A lower bound worked in full for hydroxyborane (H₂BOH) with B–O at 2 Å, (4e, 4o)

The model geometry is planar Cs, with these bond lengths in Å: B–O 1.35; B–H1 1.20; B–H2 1.21; O–H3 0.96. Angles: H1–B–O 117°, H2–B–O 121°, H3–O–B 114°. Dihedral: H1–B–O–H3 180°. From there B–O is set to 2 Å, the pieces moving rigidly. H is the Coulomb Hamiltonian of 4 electrons in the 4 natural orbitals of a ¹A′ CASSCF/cc-pVDZ solution, with 6 inner orbitals (6 a′) kept full.

Orbitals (Cs labels; main atomic weights; outer means beyond the valence shells):
1 (a″): O 2pπ
2 (a′): σ(B–O); O 2p 70%, B 2p 22%
3 (a′): σ*(B–O); B 2p 45%, O 2p 24%
4 (a″): partly outer O p

With E_pq = Σ_σ a†_pσ a_qσ, and leaving out the constant energy of the nuclei and inner orbitals, H = Σ h_pq E_pq + ½ Σ (pq|rs)(E_pq E_rs − δ_qr E_ps). The integrals below, rounded to whole millihartrees (mEh), define this finite model, whose lower bounds say nothing about the continuum. Those not related to them by permutation symmetry are zero.
h₁₁ = −2257, h₂₂ = −2225, h₃₃ = −1627, h₄₄ = −1173, h₁₄ = −484, h₂₃ = 526
(11|11) = 703, (22|22) = 613, (33|33) = 598, (44|44) = 466, (11|22) = 570, (11|33) = 523, (11|44) = 535, (22|33) = 580, (22|44) = 477, (33|44) = 472
(12|12) = 33, (13|13) = 21, (14|14) = 145, (23|23) = 191, (24|24) = 19, (34|34) = 31
(11|14) = 209, (11|23) = −197, (12|13) = −17, (12|24) = 3, (12|34) = −25, (13|24) = −16, (13|34) = 9, (14|22) = 133, (14|23) = −125, (14|33) = 121, (14|44) = 136, (22|23) = −143, (23|33) = −97, (23|44) = −105, (24|34) = 4

Enclose its lowest singlet energy E by a trial state and a certificate short enough to check.

Energy bounds are rounded outwards (lower ones down, upper ones up), and floors on eigenvalues and the certificate's constant are rounded down. Gaps come from the printed energies.

The determinant Φ with occupations |2200⟩ has E₀ = 2h₁₁ + 2h₂₂ + (11|11) + (22|22) + 4(11|22) − 2(12|12) = −5434. These orthogonal functions have its spin:
E₃₂²Φ/2, with coupling to Φ (23|23) = 191, lies −2h₂₂ + 2h₃₃ − (22|22) + (33|33) − 4(11|22) + 4(11|33) + 2(12|12) − 2(13|13) = 1017 above it
E₃₂E₄₁Φ, with squared norm 4 and coupling to Φ −2(13|24) + 4(14|23) = −468
E₄₁²Φ/2, with coupling to Φ (14|14) = 145
E₃₁²E₄₂²Φ/4, with coupling to Φ 0
On Φ and these, H − E₀ has the lower triangle [0; 191, 1017; −468, −450, 6372; 145, 0, −450, 1587; 0, 145, −468, 191, 2724]. The coefficients 1, −0.16, 0.06, −0.07, 0.02 give E ≤ −5434 − 69.9057/1.0453 ≤ −5500.87. Full CI, which is numerically exact, gives E ≤ −5503.299, so the correlation energy E₀ − E is 69.299 mEh.

On 4 electrons, H is a sum over pairs of K = (h + h′)/3 + v, where h and h′ act on the pair's two electrons and v is their repulsion. A singlet has on average 3 singlet and 3 triplet pairs. Each costs at least K's lowest eigenvalue for its spin (the D condition). The normalized pair 11 has 2×(−2257)/3 + 703 = −801.7, and 12 has (−2257 − 2225)/3 + 570 ± 33. Here are K's blocks, as rounded lower triangles, each with a floor on its eigenvalues that was proved by exact elimination.
Singlet 11, 14, 22, 23, 33, 44: [−801.7; 67.4, −463.3; 33.0, 4.2, −870.3; −24.0, −41.0, 45.7, −513.0; 21.0, 12.7, 191.0, 110.8, −486.7; 145.0, −35.8, 19.0, 5.7, 31.0, −316.0] ≥ −953.6
Singlet 12, 13, 24, 34: [−891.0; −38.7, −750.7; −25.3, −150.0, −636.7; −141.0, −31.3, 74.3, −430.3] ≥ −949.0
Triplet 12, 13, 24, 34: [−957.0; −4.7, −792.7; 31.3, 100.0, −674.7; 109.0, 49.3, 66.3, −492.3] ≥ −984.8
Triplet 14, 23: [−753.3; −9.0, −895.0] ≥ −895.6
So E ≥ −3×953.6 − 3×984.8 = −5815.2, a gap of 450% of the correlation energy.

Holes give the Q condition. The full shell has the Fock elements F₁₁ = −2257 + 703 + 2×570 − 33 + 2×523 − 21 + 2×535 − 145 = 1503, F₂₂ = −2225 + 613 + 2×570 − 33 + 2×580 − 191 + 2×477 − 19 = 1399, F₃₃ = −1627 + 598 + 2×523 − 21 + 2×580 − 191 + 2×472 − 31 = 1878, F₄₄ = −1173 + 466 + 2×535 − 145 + 2×477 − 19 + 2×472 − 31 = 2066, F₁₄ = 357 and F₂₃ = −305, and the energy tr(h + F) = −436. Its 4 holes have −F for h and the same repulsion, and form 3 singlet and 3 triplet pairs.
Singlet 11, 14, 22, 23, 33, 44: [−299.0; 127.3, −509.7; 33.0, 4.2, −319.7; −24.0, −41.0, −58.5, −321.3; 21.0, 12.7, 191.0, 6.6, −654.0; 145.0, 24.0, 19.0, 5.7, 31.0, −911.3] ≥ −946.5
Singlet 12, 13, 24, 34: [−364.3; −112.3, −583.0; 17.0, −150.0, −659.0; −141.0, 11.0, 0.7, −811.7] ≥ −854.6
Triplet 12, 13, 24, 34: [−430.3; −78.3, −625.0; −11.0, 100.0, −697.0; 109.0, 7.0, −7.3, −873.7] ≥ −902.5
Triplet 14, 23: [−799.7; −9.0, −703.3] ≥ −800.6
So E ≥ −436 − 3×946.5 − 3×902.5 = −5983.0, a gap of 692%.

Subtracting squares first does better. Let γ_pq = ⟨E_pq⟩ and Γ_pq,rs = Σ_στ ⟨a†_pσ a†_qτ a_sτ a_rσ⟩ = Γ_qp,sr = Γ_rs,pq in a real state, so that ⟨H⟩ = Σ h_pq γ_pq + ½ Σ (pr|qs) Γ_pq,rs. ‖B‖² is ⟨B†B⟩ summed over any spin components, P†_pq = a†_p↑a†_q↓ + a†_q↑a†_p↓ (one term if p = q), and σ_pq = a†_p σ a_q with Pauli's matrices.
s₁ = ‖E₁₄ − 0.38E₂₃ − 0.19E₃₂ + 0.14E₄₁‖² = 0.0196γ₁₁ + 0.0361γ₂₂ + 0.1444γ₃₃ + γ₄₄ + 1.0196Γ₁₄,₄₁ + 0.1805Γ₂₃,₃₂ + 0.28Γ₁₁,₄₄ − 0.4864Γ₁₂,₄₃ − 0.8132Γ₁₃,₄₂ + 0.1444Γ₂₂,₃₃
s₂ = ‖E₂₃ + 0.27E₄₄ + 0.17E₃₂ − 0.11E₄₁‖² = 0.0121γ₁₁ + 0.0289γ₂₂ + γ₃₃ + 0.0729γ₄₄ − 0.0594γ₁₄ + 0.0121Γ₁₄,₄₁ + 1.0289Γ₂₃,₃₂ + 0.0729Γ₄₄,₄₄ − 0.22Γ₁₂,₄₃ − 0.0374Γ₁₃,₄₂ − 0.0594Γ₁₄,₄₄ + 0.34Γ₂₂,₃₃ + 0.6318Γ₂₄,₃₄
s₃ = ‖P†₁₁ + 0.25P†₁₄ + 0.08P†₄₄ − 0.06P†₂₃‖² = 1.1386 − 1.0625γ₁₁ − 0.0036γ₂₂ − 0.0036γ₃₃ − 0.0689γ₄₄ − 0.54γ₁₄ + 0.5Γ₁₁,₁₁ + 0.0625Γ₁₄,₁₄ + 0.0625Γ₁₄,₄₁ + 0.0036Γ₂₃,₂₃ + 0.0036Γ₂₃,₃₂ + 0.0032Γ₄₄,₄₄ + 0.5Γ₁₁,₁₄ − 0.12Γ₁₁,₂₃ + 0.08Γ₁₁,₄₄ − 0.03Γ₁₄,₂₃ − 0.03Γ₁₄,₃₂ + 0.04Γ₁₄,₄₄ − 0.0096Γ₂₃,₄₄
s₄ = ‖P†₁₂ − 0.56P†₁₃ − 0.1P†₃₄‖² = 2.6472 − 1.3136γ₁₁ − γ₂₂ − 0.3236γ₃₃ − 0.01γ₄₄ − 0.112γ₁₄ + 1.12γ₂₃ + Γ₁₂,₁₂ + Γ₁₂,₂₁ + 0.3136Γ₁₃,₁₃ + 0.3136Γ₁₃,₃₁ + 0.01Γ₃₄,₃₄ + 0.01Γ₃₄,₄₃ − 1.12Γ₁₂,₁₃ − 1.12Γ₁₂,₃₁ − 0.2Γ₁₂,₃₄ − 0.2Γ₁₂,₄₃ + 0.112Γ₁₃,₃₄ + 0.112Γ₁₃,₄₃
s₅ = ‖σ₃₃ + 0.53σ₂₂ − 0.29σ₂₃‖² = 0.8427γ₂₂ + 3.2523γ₃₃ − 0.9222γ₂₃ − 0.8427Γ₂₂,₂₂ − 1.2282Γ₂₃,₂₃ − 2.2041Γ₂₃,₃₂ − 3Γ₃₃,₃₃ + 0.9222Γ₂₂,₂₃ + 1.74Γ₂₃,₃₃
s₆ = ‖P†₂₂ + 0.29P†₁₁ + 0.18P†₃₃‖² = 1.1165 − 0.0841γ₁₁ − γ₂₂ − 0.0324γ₃₃ + 0.04205Γ₁₁,₁₁ + 0.5Γ₂₂,₂₂ + 0.0162Γ₃₃,₃₃ + 0.29Γ₁₁,₂₂ + 0.0522Γ₁₁,₃₃ + 0.18Γ₂₂,₃₃
s₇ = ‖E₁₃ − 0.91E₂₄ + 0.22E₁₂‖² = 0.0484γ₂₂ + γ₃₃ + 0.8281γ₄₄ + 0.44γ₂₃ + 0.0484Γ₁₂,₂₁ + Γ₁₃,₃₁ + 0.8281Γ₂₄,₄₂ + 0.44Γ₁₂,₃₁ − 0.4004Γ₁₄,₂₂ − 1.82Γ₁₄,₃₂
s₈ = ‖E₂₄ + 0.78E₁₃ + 0.58E₁₂‖² = 0.3364γ₂₂ + 0.6084γ₃₃ + γ₄₄ + 0.9048γ₂₃ + 0.3364Γ₁₂,₂₁ + 0.6084Γ₁₃,₃₁ + Γ₂₄,₄₂ + 0.9048Γ₁₂,₃₁ + 1.16Γ₁₄,₂₂ + 1.56Γ₁₄,₃₂

In ⟨H⟩ − 336s₁ − 248s₂ − 308s₃ − 61s₄ − 31.9s₅ − 101.1s₆ − 42s₇ − 16.6s₈, these coefficients change:
constant: −1.1386×308 − 2.6472×61 − 1.1165×101.1 ≥ −625.05
γ₁₁: −2257 − 0.0196×336 − 0.0121×248 + 1.0625×308 + 1.3136×61 + 0.0841×101.1 ≈ −1850.7
γ₂₂: −2225 − 0.0361×336 − 0.0289×248 + 0.0036×308 + 61 − 0.8427×31.9 + 101.1 − 0.0484×42 − 0.3364×16.6 ≈ −2115.59
γ₃₃: −1627 − 0.1444×336 − 248 + 0.0036×308 + 0.3236×61 − 3.2523×31.9 + 0.0324×101.1 − 42 − 0.6084×16.6 ≈ −2055.24
γ₄₄: −1173 − 336 − 0.0729×248 + 0.0689×308 + 0.01×61 − 0.8281×42 − 16.6 ≈ −1556.63
γ₁₄: −968 + 0.0594×248 + 0.54×308 + 0.112×61 ≈ −780.12
γ₂₃: 1052 − 1.12×61 + 0.9222×31.9 − 0.44×42 − 0.9048×16.6 ≈ 979.6
Γ₁₁,₁₁: 351.5 − 0.5×308 − 0.04205×101.1 ≈ 193.25
Γ₁₂,₁₂: 570 − 61 = 509
Γ₁₂,₂₁: 33 − 61 − 0.0484×42 − 0.3364×16.6 ≈ −35.62
Γ₁₃,₁₃: 523 − 0.3136×61 ≈ 503.87
Γ₁₃,₃₁: 21 − 0.3136×61 − 42 − 0.6084×16.6 ≈ −50.23
Γ₁₄,₁₄: 535 − 0.0625×308 = 515.75
Γ₁₄,₄₁: 145 − 1.0196×336 − 0.0121×248 − 0.0625×308 ≈ −219.84
Γ₂₂,₂₂: 306.5 + 0.8427×31.9 − 0.5×101.1 ≈ 282.83
Γ₂₃,₂₃: 580 − 0.0036×308 + 1.2282×31.9 ≈ 618.07
Γ₂₃,₃₂: 191 − 0.1805×336 − 1.0289×248 − 0.0036×308 + 2.2041×31.9 ≈ −55.61
Γ₂₄,₄₂: 19 − 0.8281×42 − 16.6 ≈ −32.38
Γ₃₃,₃₃: 299 + 3×31.9 − 0.0162×101.1 ≈ 393.06
Γ₃₄,₃₄: 472 − 0.01×61 = 471.39
Γ₃₄,₄₃: 31 − 0.01×61 = 30.39
Γ₄₄,₄₄: 233 − 0.0729×248 − 0.0032×308 ≈ 213.94
Γ₁₁,₁₄: 418 − 0.5×308 = 264
Γ₁₁,₂₂: 33 − 0.29×101.1 ≈ 3.68
Γ₁₁,₂₃: −34 + 0.12×308 = 2.96
Γ₁₁,₃₃: 21 − 0.0522×101.1 ≈ 15.72
Γ₁₁,₄₄: 145 − 0.28×336 − 0.08×308 = 26.28
Γ₁₂,₁₃: −394 + 1.12×61 = −325.68
Γ₁₂,₃₁: −34 + 1.12×61 − 0.44×42 − 0.9048×16.6 ≈ 0.82
Γ₁₂,₃₄: −32 + 0.2×61 = −19.8
Γ₁₂,₄₃: −250 + 0.4864×336 + 0.22×248 + 0.2×61 ≈ −19.81
Γ₁₃,₃₄: 18 − 0.112×61 ≈ 11.17
Γ₁₃,₄₂: −250 + 0.8132×336 + 0.0374×248 ≈ 32.51
Γ₁₃,₄₃: 242 − 0.112×61 ≈ 235.17
Γ₁₄,₂₂: 6 + 0.4004×42 − 1.16×16.6 ≈ 3.56
Γ₁₄,₂₃: −50 + 0.03×308 = −40.76
Γ₁₄,₃₂: −32 + 0.03×308 + 1.82×42 − 1.56×16.6 ≈ 27.78
Γ₁₄,₄₄: 272 + 0.0594×248 − 0.04×308 ≈ 274.41
Γ₂₂,₂₃: −286 − 0.9222×31.9 ≈ −315.42
Γ₂₂,₃₃: 191 − 0.1444×336 − 0.34×248 − 0.18×101.1 ≈ 39.96
Γ₂₃,₃₃: −194 − 1.74×31.9 ≈ −249.51
Γ₂₃,₄₄: 8 + 0.0096×308 ≈ 10.96
Γ₂₄,₃₄: −210 − 0.6318×248 ≈ −366.69
Sharing each, unrounded, among its equal moments gives new integrals, and a new K.
Singlet 11, 14, 22, 23, 33, 44: [−847.31; 2.80, −839.86; 3.68, 2.52, −844.73; 2.09, −6.49, 7.86, −827.82; 15.72, 12.73, 39.96, 54.47, −584.04; 26.28, 10.16, 19.00, 7.75, 31.00, −609.88] ≥ −851.63
Singlet 12, 13, 24, 34: [−848.71; 0.84, −848.34; 5.98, −8.74, −779.45; −19.80, −6.85, −16.08, −702.18] ≥ −851.67
Triplet 12, 13, 24, 34: [−777.48; 0.02, −747.88; 0.02, −41.26, −714.69; 0.00, 18.02, −24.08, −762.96] ≥ −777.49
Triplet 14, 23: [−400.19; −34.27, −716.59] ≥ −720.27
So E ≥ −625.05 − 3×851.67 − 3×777.49 = −5512.53, a gap of 13%, and with the short trial state −5512.53 ≤ E ≤ −5500.87.

What each square buys, with the weights optimized afresh each time:
square | E ≥ with those up to it | E ≥ with all but it
s₁ | −5729 | −5661.8
s₂ | −5698.4 | −5611.0
s₃ | −5684.3 | −5661.3
s₄ | −5597.0 | −5588.5
s₅ | −5580.9 | −5574.5
s₆ | −5539.1 | −5571.9
s₇ | −5526.6 | −5534.4
s₈ | −5511.6 | −5526.6

A semidefinite program over all squares of aa, a†a† and a†a (DQG) certifies −5505.036 (a gap of 2.5%, in 0.03 s). Adding T1 and T2′, the sums of two squares of cubic operators whose three-electron terms cancel, gives −5503.444 (a gap of 0.21%, in 0.07 s).